Choosing among the T1 and T2′ conditions

Example 1: Sc(OH)₂ (doublet), in the valence orbitals of 6-31G

Sc(OH)₂, bent to 120°. Its nuclei are fixed at these points, in Å:
Sc 0.025 0.442 0
O2 −0.111 −0.473 1.602
H3 0.626 −0.861 2.079
O4 −0.111 −0.473 −1.602
H5 0.626 −0.861 −2.079
We keep 17 electrons in 16 localized ROHF/6-31G valence orbitals of the doublet, freeze 22 core electrons and leave out everything beyond the span of the intrinsic atomic orbitals (built on a minimal ANO-RCC basis, with no 4p shell on Sc). Filled in Hartree–Fock: 1 = σ(Sc–O2), 2 = σ(Sc–O4), 3 = sp(O2), 4 = p(O2), 5 = σ(O2–H3), 6 = sp(O4), 7 = p(O4), 8 = σ(O4–H5). Half filled: 9 = s(Sc). Empty: 10 = dxy(Sc), 11 = dx²−y²(Sc), 12 = dxz(Sc), 13 = dyz(Sc), 14 = sd(Sc), 15 = σ*(O2–H3), 16 = σ*(O4–H5).

H is the Hamiltonian in these orbitals, defined by its integrals rounded to doubles, and E₀ is its lowest doublet energy, in this finite basis and not the continuum. Energies are in millihartree, measured from the Hartree–Fock energy, rounded to −910.64482 hartree. Hartree–Fock means the solution that our iterations reach, which need not be the lowest. Bounds are proved, rounding errors included, and other numbers are only computed. The bounds are rounded outwards, and the windows between them come from the printed numbers. A solve can stop short of its optimum, usually by under 0.1 millihartree, so two solves of the same program can differ slightly.

A lower bound L comes from a semidefinite program that writes H − L as a sum of squares, plus terms that vanish at this electron number and spin. The P, Q and G conditions supply the squares O†O in which O is a sum of terms a_p a_q (P), of terms a†_p a†_q (Q), or of terms a†_p a_q and a constant (G). The T2′ condition supplies (C + u)†(C + u) + (C + v)(C + v)†, whose three-body parts cancel. Here C is a sum of cubic terms a†_p a_q a_r, and u and v are sums of single annihilators. The T1 condition supplies C†C + CC† with C a sum of terms a_p a_q a_r. We take the state with S_z = S, and call cubic terms doublet or quartet as they change S_z by ½ or 3/2. The quartet part of T2′ has no u or v, so it is plain T2. The dual program minimizes the energy over one- and two-electron density matrices that give the vanishing terms a zero mean and no allowed square a negative one. No real state need have these relaxed density matrices. A square's mean is a quadratic form in its coefficients, so each condition says that this form's matrix has no negative eigenvalue. To write it, we normal-order the terms with respect to Hartree–Fock, and count distinct products of spin-orbital operators as orthonormal.

An upper bound comes from a trial state, for which we try two or more choices of orbitals and starting point, suggested by a rough solve with the whole T2′ doublet, and keep the most promising. Apart from the bound, we compute the state's second-order perturbation correction, from a random sample of its terms if there are too many to sum.

A selected-CI trial state of about 1.6 million determinants in localized orbitals gives E₀ ≤ −81.7, and second-order perturbation theory would lower its energy by 0.02. P, Q and G give E₀ ≥ −98.9, so the window between the bounds is 17.2 wide.

P, Q, G and the whole T2′ doublet give E₀ ≥ −82.5, a window of 0.8. All of T1 and the T2 quartet add less than 0.1 to that.

In full, the cubic conditions have 3840 rows (T1 doublet), 1120 rows (T1 quartet), 12032 rows (T2′ doublet) and 3840 rows (T2 quartet), one for each independent cubic term. We now start again without them, and add only some at a time, chosen by where their three orbital indices lie. Each round tries several additions, and keeps the one that gains most per new row. We stop after nine rounds, or sooner if we have fewer than four additions to try, or if what is left to gain is under 3% of the rise from our first bound to the whole T2′ doublet's. The sets of orbitals are these.
set | what it holds | orbitals
occupied | the filled and half-filled orbitals | 1–9
Sc | the orbitals that involve Sc | 1, 2, 9–14
empty | the empty orbitals | 10–16
correlated | the half-filled orbitals and those whose occupation changes most in the trial state | 9, 15, 16

Before trying a change, we find the lowest and the fifth-lowest eigenvalue of the enlarged matrix at the present relaxed density matrices, in thousandths. A negative eigenvalue is a violation, and any above −0.05 is shown as 0.

For each cubic condition we consider all its rows, those with a repeated index, and those with at least one, two or three indices in each set. A round's candidates are the ones that would add at least 20 rows and at least 25% to our cubic rows, with only one of each size for each condition. If there are more than nine, we make a quick estimate of the lowest eigenvalue with each, and try the six with the lowest ratio of that to √(new rows), and three others at random.

Round 1. We try 9 of the 52 candidates.
addition | new rows | lowest eigenvalue | fifth
(a) T1 doublet, at least one index in the Sc set | 3392 | −4.1 | −3.0
(b) T1 quartet, at least one index in the Sc set | 1008 | −2.2 | −1.8
(c) T2′ doublet, at least two indices in the occupied set | 7146 | −10.2 | −9.0
(d) T2′ doublet, at least one index in the occupied set | 11052 | −13.4 | −12.5
(e) T2′ doublet, at least one index in the Sc set | 10560 | −12.1 | −10.3
(f) T2′ doublet, at least one index in the empty set | 9926 | −15.4 | −12.4
(g) T2′ doublet, at least one index in the correlated set | 5610 | −13.4 | −6.9
(h) T2′ doublet, a repeated index | 1952 | −8.6 | −7.1
(i) T2′ doublet, in full | 12032 | −15.8 | −13.6
Gains (here and below, from the unrounded bounds), largest first: (i) 16.4, (d) 16.2, (f) 15.8, (e) 14.0, (c) 11.3, (g) 7.9, (h) 4.6, (a) 3.7, (b) 1.1.
We add (h), which gives E₀ ≥ −94.3, a window of 12.6.

Round 2, with 1952 rows of T2′ doublet. We try 9 of the 37 candidates.
addition | new rows | lowest eigenvalue | fifth
(a) T1 quartet, at least two indices in the Sc set | 560 | −0.9 | −0.6
(b) T2′ doublet, at least two indices in the occupied set | 6048 | −7.6 | −5.5
(c) T2′ doublet, at least one index in the occupied set | 9450 | −8.4 | −7.0
(d) T2′ doublet, at least one index in the Sc set | 9072 | −7.9 | −6.9
(e) T2′ doublet, at least two indices in the empty set | 4032 | −5.5 | −4.5
(f) T2′ doublet, at least one index in the empty set | 8568 | −8.2 | −7.0
(g) T2′ doublet, in full | 10080 | −8.5 | −7.3
(h) T2 quartet, at least two indices in the occupied set | 2286 | −1.5 | −1.2
(i) T2 quartet, at least one index in the occupied set | 3546 | −2.1 | −1.9
Gains, largest first: (g) 11.8, (c) 11.7, (f) 11.6, (d) 11.4, (b) 10.2, (e) 9.4, (i) 2.4, (h) 0.94, (a) 0.12.
We add (e), which gives E₀ ≥ −84.9, a window of 3.2.

Round 3, with 5984 rows of T2′ doublet. We try 9 of the 22 candidates.
addition | new rows | lowest eigenvalue | fifth
(a) T1 doublet, at least one index in the correlated set | 1812 | −0.1 | −0.1
(b) T2′ doublet, all three indices in the occupied set | 1512 | −0.3 | −0.3
(c) T2′ doublet, in full | 6048 | −1.7 | −1.2
(d) T2′ doublet, at least two indices in the Sc set | 2340 | −0.8 | −0.6
(e) T2′ doublet, at least one index in the Sc set | 5148 | −1.5 | −1.1
(f) T2′ doublet, at least one index in the empty set | 4536 | −1.4 | −1.0
(g) T2′ doublet, at least one index in the correlated set | 2520 | −0.8 | −0.7
(h) T2 quartet, at least two indices in the occupied set | 2286 | −0.1 | 0
(i) T2 quartet, in full | 3840 | −0.4 | −0.2
Gains, largest first: (c) 2.4, (f) 2.3, (e) 2.1, (g) 1.3, (d) 1.2, (b) 0.45, (a) 0.00, (h) 0.00, (i) 0.00.
We add (g), which gives E₀ ≥ −83.7, a window of 2.0.

Round 4, with 8504 rows of T2′ doublet. We try 9 of the 13 candidates.
addition | new rows | lowest eigenvalue | fifth
(a) T1 doublet, at least one index in the occupied set | 3546 | 0 | 0
(b) T1 doublet, at least one index in the empty set | 3192 | 0 | 0
(c) T1 doublet, in full | 3840 | −0.1 | 0
(d) T2′ doublet, in full | 3528 | −0.8 | −0.5
(e) T2′ doublet, at least one index in the Sc set | 3168 | −0.8 | −0.5
(f) T2′ doublet, at least one index in the empty set | 2520 | −0.7 | −0.5
(g) T2 quartet, at least two indices in the occupied set | 2286 | 0 | 0
(h) T2 quartet, at least one index in the occupied set | 3546 | 0 | 0
(i) T2 quartet, in full | 3840 | 0 | 0
Gains, largest first: (f) 1.1, (d) 1.1, (e) 1.1, (a) 0.00, (b) 0.00, (c) 0.00, (g) 0.00, (h) 0.00, (i) 0.00.
We add (f), which gives E₀ ≥ −82.6, a window of 0.9.

Example 2: the radical cation of methylketene with its C1–C2 bond stretched to 1.65 Å, in the valence orbitals of 6-31G

The definitions and methods carry over from above, with every symbol now referring to this example.

C₃H₄O⁺, the radical cation of methylketene (SMILES CC=C=O, with its heavy atoms numbered from the left), with its C1–C2 bond stretched from 1.45 to 1.65 Å. Its nuclei are fixed at these points, in Å:
C1 −0.408 1.777 0
C2 0.561 0.442 0
C3 0.136 −0.834 0
O −0.201 −1.912 0
H5 −1.472 1.553 0
H6 −0.15 2.429 −0.851
H7 −0.15 2.429 0.851
H8 1.643 0.575 0
We keep 21 electrons in 20 localized ROHF/6-31G valence orbitals of the doublet, freeze 8 core electrons and leave out everything beyond the span of the intrinsic atomic orbitals (built on a minimal ANO-RCC basis). Filled in Hartree–Fock: 1 = σ(C1–C2), 2 = σ(C1–H5), 3 = σ(C1–H6), 4 = σ(C1–H7), 5 = σ(C2–C3), 6 = σ(C2–H8), 7 = σ(C3–O), 8 = πz(C3–O), 9 = π(C3–O), 10 = sp(O). Half filled: 11 = pz(C2) + pz(C3) − pz(O). Empty: 12 = σ*(C1–C2), 13 = σ*(C1–H5), 14 = σ*(C1–H6), 15 = σ*(C1–H7), 16 = σ*(C2–C3), 17 = πz*(C2–C3–O), 18 = σ*(C2–H8), 19 = π*(C3–O), 20 = σ*(C3–O).

Energies are in millihartree, measured from the Hartree–Fock energy, rounded to −190.35950 hartree.

A selected-CI trial state of about 2 million determinants in localized orbitals gives E₀ ≤ −270.1, and second-order perturbation theory would lower its energy by 0.38. P and G alone give E₀ ≥ −393.7, so the window between the bounds is 123.6 wide.

P, Q, G and the whole T2′ doublet give E₀ ≥ −273.8, a window of 3.7. All of T1 and the T2 quartet add less than 0.1 to that.

In full, the cubic conditions have 7600 rows (T1 doublet), 2280 rows (T1 quartet), 23600 rows (T2′ doublet) and 7600 rows (T2 quartet), one for each independent cubic term. The sets of orbitals are these.
set | what it holds | orbitals
occupied | the filled and half-filled orbitals | 1–11
empty | the empty orbitals | 12–20
C1 | the orbitals that involve C1 | 1–4, 12–15
correlated | the half-filled orbitals and those whose occupation changes most in the trial state | 8, 9, 11, 17, 19

We also try Q in every round until we add it.

Round 1. We try Q and 9 of the 55 candidates.
addition | new rows | lowest eigenvalue | fifth
(a) Q, in full | 780 | −75.8 | −17.0
(b) T1 doublet, all three indices in the C1 set | 448 | −43.2 | −38.4
(c) T1 doublet, all three indices in the correlated set | 100 | −20.2 | −8.4
(d) T1 doublet, a repeated index | 760 | −54.8 | −53.0
(e) T1 quartet, at least two indices in the empty set | 960 | −17.2 | −13.5
(f) T1 quartet, all three indices in the C1 set | 112 | −4.8 | −3.0
(g) T1 quartet, all three indices in the correlated set | 20 | −11.7 | 0
(h) T2′ doublet, all three indices in the C1 set | 1472 | −55.0 | −45.7
(i) T2′ doublet, all three indices in the correlated set | 350 | −33.3 | −21.4
(j) T2 quartet, all three indices in the correlated set | 100 | −16.0 | −9.2
Gains (here and below, from the unrounded bounds), largest first: (a) 35.3, (h) 18.8, (d) 14.6, (b) 12.4, (e) 5.5, (i) 4.5, (c) 1.1, (j) 0.85, (f) 0.59, (g) 0.14.
We add (a), which gives E₀ ≥ −358.4, a window of 88.3.

Round 2, with 780 rows of Q. We try 9 of the 55 candidates.
addition | new rows | lowest eigenvalue | fifth
(a) T1 doublet, all three indices in the empty set | 648 | 0 | 0
(b) T1 doublet, all three indices in the C1 set | 448 | −10.4 | −9.7
(c) T1 doublet, at least one index in the correlated set | 4450 | −18.4 | −12.7
(d) T1 quartet, all three indices in the correlated set | 20 | −5.3 | 0
(e) T2′ doublet, at least one index in the occupied set | 21494 | −51.1 | −43.2
(f) T2′ doublet, all three indices in the C1 set | 1472 | −23.2 | −18.2
(g) T2′ doublet, all three indices in the correlated set | 350 | −9.3 | −6.4
(h) T2 quartet, all three indices in the C1 set | 448 | −9.6 | −8.8
(i) T2 quartet, all three indices in the correlated set | 100 | −5.8 | −2.8
Gains, largest first: (e) 83.3, (c) 15.8, (f) 15.3, (b) 8.7, (h) 4.5, (g) 0.86, (i) 0.13, (d) 0.07, (a) 0.00.
We add (b), which gives E₀ ≥ −349.7, a window of 79.6.

Round 3, with 780 rows of Q and 448 rows of T1 doublet. We try 9 of the 51 candidates.
addition | new rows | lowest eigenvalue | fifth
(a) T1 quartet, at least two indices in the correlated set | 320 | −6.2 | −3.6
(b) T1 quartet, in full | 2280 | −9.8 | −7.4
(c) T2′ doublet, at least two indices in the occupied set | 13574 | −41.8 | −28.2
(d) T2′ doublet, at least one index in the occupied set | 21494 | −47.4 | −41.9
(e) T2′ doublet, at least two indices in the empty set | 10026 | −27.7 | −24.1
(f) T2′ doublet, all three indices in the correlated set | 350 | −9.1 | −6.5
(g) T2′ doublet, at least one index in the correlated set | 13700 | −47.3 | −33.1
(h) T2′ doublet, in full | 23600 | −52.3 | −43.6
(i) T2 quartet, at least one index in the C1 set | 6016 | −12.0 | −10.4
Gains, largest first: (h) 76.0, (d) 74.6, (c) 55.2, (g) 37.2, (e) 34.6, (i) 9.5, (b) 6.2, (f) 0.85, (a) 0.42.
We add (c), which gives E₀ ≥ −294.6, a window of 24.5.

Round 4, with 780 rows of Q, 448 rows of T1 doublet and 13574 rows of T2′ doublet. We try 9 of the 17 candidates.
addition | new rows | lowest eigenvalue | fifth
(a) T1 doublet, at least one index in the occupied set | 6552 | −3.7 | −2.8
(b) T1 doublet, at least one index in the C1 set | 5568 | −2.6 | −1.8
(c) T1 doublet, at least one index in the correlated set | 4450 | −3.7 | −2.8
(d) T2′ doublet, at least one index in the occupied set | 7920 | −7.6 | −6.7
(e) T2′ doublet, in full | 10026 | −9.8 | −8.3
(f) T2′ doublet, at least two indices in the C1 set | 3856 | −5.1 | −4.2
(g) T2′ doublet, at least one index in the C1 set | 8136 | −7.3 | −6.2
(h) T2′ doublet, at least one index in the correlated set | 5574 | −7.4 | −6.1
(i) T2 quartet, at least one index in the C1 set | 6016 | −2.1 | −1.2
Gains, largest first: (e) 20.8, (d) 19.5, (h) 10.5, (g) 9.7, (f) 7.4, (a) 3.1, (c) 2.1, (b) 1.2, (i) 0.38.
We add (d), which gives E₀ ≥ −275.1, a window of 5.0.

Example 3: FeO₄²⁻ with its Fe–O5 bond stretched to 2.55 Å (triplet), in the valence orbitals of 6-31G

The definitions and methods carry over from above, with every symbol now referring to this example.

FeO₄²⁻, tetrahedral at the metal, with its Fe–O5 bond stretched from 1.65 to 2.55 Å. Its nuclei are fixed at these points, in Å:
Fe 0 0.124 0
O2 −0.778 0.674 1.347
O3 −0.778 0.674 −1.347
O4 1.556 0.674 0
O5 0 −2.426 0
We keep 34 electrons in 22 localized ROHF/6-31G valence orbitals of the triplet, freeze 26 core electrons and leave out everything beyond the span of the intrinsic atomic orbitals (built on a minimal ANO-RCC basis, with no 4p shell on Fe). Filled in Hartree–Fock: 1 = d(Fe), 2 = d′(Fe), 3 = σ(Fe–O2), 4 = σ(Fe–O3), 5 = σ(Fe–O4), 6 = s(O2), 7 = p(O2), 8 = p′(O2), 9 = s(O3), 10 = p(O3), 11 = p′(O3), 12 = sp(O4), 13 = pz(O4), 14 = s(O5), 15 = p(O5), 16 = pz(O5). Half filled: 17 = d′′(Fe), 18 = p(O4). Empty: 19 = d′′′(Fe), 20 = s(Fe), 21 = σ*(O2–Fe–O3), 22 = p′(O5).

H is the Hamiltonian in these orbitals, defined by its integrals rounded to doubles, and E₀ is its lowest triplet energy, in this finite basis and not the continuum. Energies are in millihartree, measured from the Hartree–Fock energy, rounded to −1561.03808 hartree.

A selected-CI trial state of about 1.9 million determinants in natural orbitals gives E₀ ≤ −369.2, and second-order perturbation theory would lower its energy by 2.0. P, Q and G give E₀ ≥ −467.5, so the window between the bounds is 98.3 wide.

P, Q, G and the whole T2′ doublet give E₀ ≥ −403.0, a window of 33.8. All of T1 and the T2 quartet add less than 0.1 to that.

In full, the cubic conditions have 10164 rows (T1 doublet), 3080 rows (T1 quartet), 31460 rows (T2′ doublet) and 10164 rows (T2 quartet), one for each independent cubic term. The sets of orbitals are these.
set | what it holds | orbitals
occupied | the filled and half-filled orbitals | 1–18
empty | the empty orbitals | 19–22
Fe | the orbitals that involve Fe | 1–5, 17, 19–21
correlated | the half-filled orbitals and those whose occupation changes most in the trial state | 16–18, 22

Round 1. We try 9 of the 42 candidates.
addition | new rows | lowest eigenvalue | fifth
(a) T1 doublet, all three indices in the correlated set | 48 | 0 | 0
(b) T1 doublet, at least two indices in the correlated set | 840 | −40.7 | 0
(c) T1 doublet, at least one index in the correlated set | 4656 | −57.2 | −28.4
(d) T1 doublet, at least two indices in the Fe set | 3690 | −50.9 | −25.8
(e) T2′ doublet, at least one index in the correlated set | 14288 | −101.3 | −69.0
(f) T2′ doublet, at least two indices in the Fe set | 11466 | −87.9 | −64.3
(g) T2′ doublet, at least one index in the Fe set | 25038 | −130.7 | −120.9
(h) T2 quartet, at least two indices in the occupied set | 9324 | −28.7 | −17.4
(i) T2 quartet, at least one index in the correlated set | 4656 | −25.3 | −13.2
Gains (here and below, from the unrounded bounds), largest first: (g) 58.4, (f) 32.8, (e) 16.4, (h) 3.7, (d) 2.3, (c) 0.94, (i) 0.65, (b) 0.12, (a) 0.00.
We add (f), which gives E₀ ≥ −434.7, a window of 65.5.

Round 2, with 11466 rows of T2′ doublet. We try 9 of the 23 candidates.
addition | new rows | lowest eigenvalue | fifth
(a) T1 doublet, at least one index in the occupied set | 10116 | −22.6 | −12.3
(b) T1 doublet, in full | 10164 | −23.1 | −12.7
(c) T2′ doublet, at least two indices in the occupied set | 19176 | −72.8 | −47.7
(d) T2′ doublet, at least one index in the occupied set | 19968 | −78.3 | −53.6
(e) T2′ doublet, at least one index in the empty set | 7250 | −49.8 | −36.8
(f) T2′ doublet, at least one index in the Fe set | 13572 | −62.3 | −43.6
(g) T2′ doublet, at least one index in the correlated set | 9974 | −69.5 | −41.4
(h) T2′ doublet, in full | 19994 | −78.5 | −56.1
(i) T2 quartet, at least one index in the correlated set | 4656 | −9.7 | −5.6
Gains, largest first: (h) 31.5, (d) 31.1, (c) 26.6, (f) 25.5, (e) 20.4, (g) 20.0, (b) 0.45, (a) 0.31, (i) 0.00.
We add (e), which gives E₀ ≥ −414.3, a window of 45.1.

Round 3, with 18716 rows of T2′ doublet. We try 9 of the 13 candidates.
addition | new rows | lowest eigenvalue | fifth
(a) T1 doublet, at least one index in the occupied set | 10116 | −7.4 | 0
(b) T1 doublet, at least one index in the Fe set | 8136 | −7.4 | 0
(c) T1 doublet, in full | 10164 | −7.7 | 0
(d) T2′ doublet, in full | 12744 | −31.5 | −12.0
(e) T2′ doublet, at least one index in the Fe set | 7704 | −24.4 | −9.0
(f) T2′ doublet, at least one index in the correlated set | 5394 | −26.9 | −9.5
(g) T2 quartet, all three indices in the occupied set | 5508 | −0.9 | 0
(h) T2 quartet, at least two indices in the occupied set | 9324 | −4.0 | −2.2
(i) T2 quartet, at least one index in the occupied set | 10116 | −4.6 | −2.8
Gains, largest first: (d) 11.1, (e) 8.5, (f) 5.9, (a) 0.01, (b) 0.01, (c) 0.01, (g) 0.01, (h) 0.01, (i) 0.00.
We add (e), which gives E₀ ≥ −405.8, a window of 36.6.

In round 4 we try all 8 candidates, but none gains as much as 0.03, so we stop.

Example 4: the cyclopropyl radical with its C1–C3 bond stretched to 2.10 Å, in the valence orbitals of 6-31G

The definitions and methods carry over from above, with every symbol now referring to this example.

The cyclopropyl radical (C₃H₅, SMILES C1C[CH]1, with its heavy atoms numbered from the left), with its C1–C3 bond stretched from 1.46 to 2.10 Å. Its nuclei are fixed at these points, in Å:
C1 −0.073 −0.043 −1.035
C2 −0.018 0.651 0.264
C3 0.221 −0.646 0.954
H4 0.833 −0.269 −1.563
H5 −0.985 −0.503 −1.364
H6 −0.962 1.114 0.569
H7 0.803 1.353 0.39
H8 −0.473 −1.472 0.87
We keep 17 electrons in 17 localized ROHF/6-31G valence orbitals of the doublet, freeze 6 core electrons and leave out everything beyond the span of the intrinsic atomic orbitals (built on a minimal ANO-RCC basis). Filled in Hartree–Fock: 1 = σ(C1–C2), 2 = σ(C1–C3), 3 = σ(C1–H4), 4 = σ(C1–H5), 5 = σ(C2–C3), 6 = σ(C2–H6), 7 = σ(C2–H7), 8 = σ(C3–H8). Half filled: 9 = sp(C3). Empty: 10 = σ*(C1–C2), 11 = σ*(C1–C3), 12 = σ*(C1–H4), 13 = σ*(C1–H5), 14 = σ*(C2–C3), 15 = σ*(C2–H6), 16 = σ*(C2–H7), 17 = σ*(C3–H8).

H is the Hamiltonian in these orbitals, defined by its integrals rounded to doubles, and E₀ is its lowest doublet energy, in this finite basis and not the continuum. Energies are in millihartree, measured from the Hartree–Fock energy, rounded to −116.27043 hartree.

A selected-CI trial state of about 500,000 determinants in localized orbitals gives E₀ ≤ −217.8, and second-order perturbation theory would lower its energy by 0.50. P, Q and G give E₀ ≥ −297.3, so the window between the bounds is 79.5 wide.

P, Q, G and the whole T2′ doublet give E₀ ≥ −220.5, a window of 2.7. All of T1 and the T2 quartet add less than 0.1 to that.

In full, the cubic conditions have 4624 rows (T1 doublet), 1360 rows (T1 quartet), 14450 rows (T2′ doublet) and 4624 rows (T2 quartet), one for each independent cubic term. The sets of orbitals are these.
set | what it holds | orbitals
occupied | the filled and half-filled orbitals | 1–9
C3 | the orbitals that involve C3 | 2, 5, 8, 9, 11, 14, 17
empty | the empty orbitals | 10–17
correlated | the half-filled orbitals and those whose occupation changes most in the trial state | 1, 2, 5, 9, 11, 14

Round 1. We try 9 of the 55 candidates.
addition | new rows | lowest eigenvalue | fifth
(a) T1 doublet, all three indices in the C3 set | 294 | −12.2 | −9.2
(b) T1 doublet, all three indices in the correlated set | 180 | −5.8 | −3.6
(c) T1 quartet, all three indices in the C3 set | 70 | −5.9 | −3.7
(d) T1 quartet, at least one index in the empty set | 1192 | −8.4 | −6.9
(e) T1 quartet, all three indices in the correlated set | 40 | −2.6 | 0
(f) T2′ doublet, all three indices in the C3 set | 980 | −21.8 | −17.6
(g) T2 quartet, all three indices in the C3 set | 294 | −12.3 | −8.3
(h) T2 quartet, all three indices in the correlated set | 180 | −5.6 | −3.4
(i) T2 quartet, a repeated index | 544 | −3.3 | −2.8
Gains (here and below, from the unrounded bounds), largest first: (f) 11.6, (d) 7.6, (a) 6.7, (g) 4.8, (i) 1.4, (c) 0.85, (b) 0.55, (h) 0.47, (e) 0.07.
We add (a), which gives E₀ ≥ −290.7, a window of 72.9.

Round 2, with 294 rows of T1 doublet. We try 9 of the 52 candidates.
addition | new rows | lowest eigenvalue | fifth
(a) T1 doublet, at least one index in the occupied set | 3900 | −12.7 | −12.2
(b) T1 doublet, at least two indices in the C3 set | 1400 | −8.5 | −7.6
(c) T1 quartet, at least two indices in the C3 set | 490 | −5.8 | −4.2
(d) T2′ doublet, at least two indices in the occupied set | 7866 | −33.4 | −29.6
(e) T2′ doublet, at least one index in the occupied set | 12978 | −41.1 | −37.1
(f) T2′ doublet, at least two indices in the empty set | 6584 | −30.1 | −23.3
(g) T2′ doublet, at least one index in the empty set | 12344 | −39.1 | −35.8
(h) T2′ doublet, at least one index in the correlated set | 10578 | −36.9 | −33.6
(i) T2′ doublet, in full | 14450 | −42.4 | −39.9
Gains, largest first: (i) 70.2, (e) 69.0, (g) 66.1, (d) 50.6, (h) 46.9, (f) 41.4, (a) 32.1, (b) 6.5, (c) 1.0.
We add (a), which gives E₀ ≥ −258.6, a window of 40.8.

Round 3, with 4194 rows of T1 doublet. We try 9 of the 25 candidates.
addition | new rows | lowest eigenvalue | fifth
(a) T1 quartet, at least one index in the C3 set | 1120 | −2.3 | −1.4
(b) T2′ doublet, all three indices in the occupied set | 2106 | −0.6 | −0.2
(c) T2′ doublet, at least two indices in the occupied set | 7866 | −14.5 | −11.9
(d) T2′ doublet, at least one index in the occupied set | 12978 | −17.8 | −15.7
(e) T2′ doublet, at least one index in the C3 set | 11550 | −16.5 | −14.3
(f) T2′ doublet, at least one index in the empty set | 12344 | −16.6 | −14.5
(g) T2′ doublet, at least one index in the correlated set | 10578 | −16.5 | −14.7
(h) T2′ doublet, in full | 14450 | −18.6 | −16.3
(i) T2 quartet, at least two indices in the occupied set | 2520 | −2.7 | −1.8
Gains, largest first: (h) 38.1, (d) 36.9, (f) 34.2, (c) 22.3, (g) 19.9, (e) 18.0, (i) 1.4, (a) 0.38, (b) 0.02.
We add (d), which gives E₀ ≥ −221.7, a window of 3.9.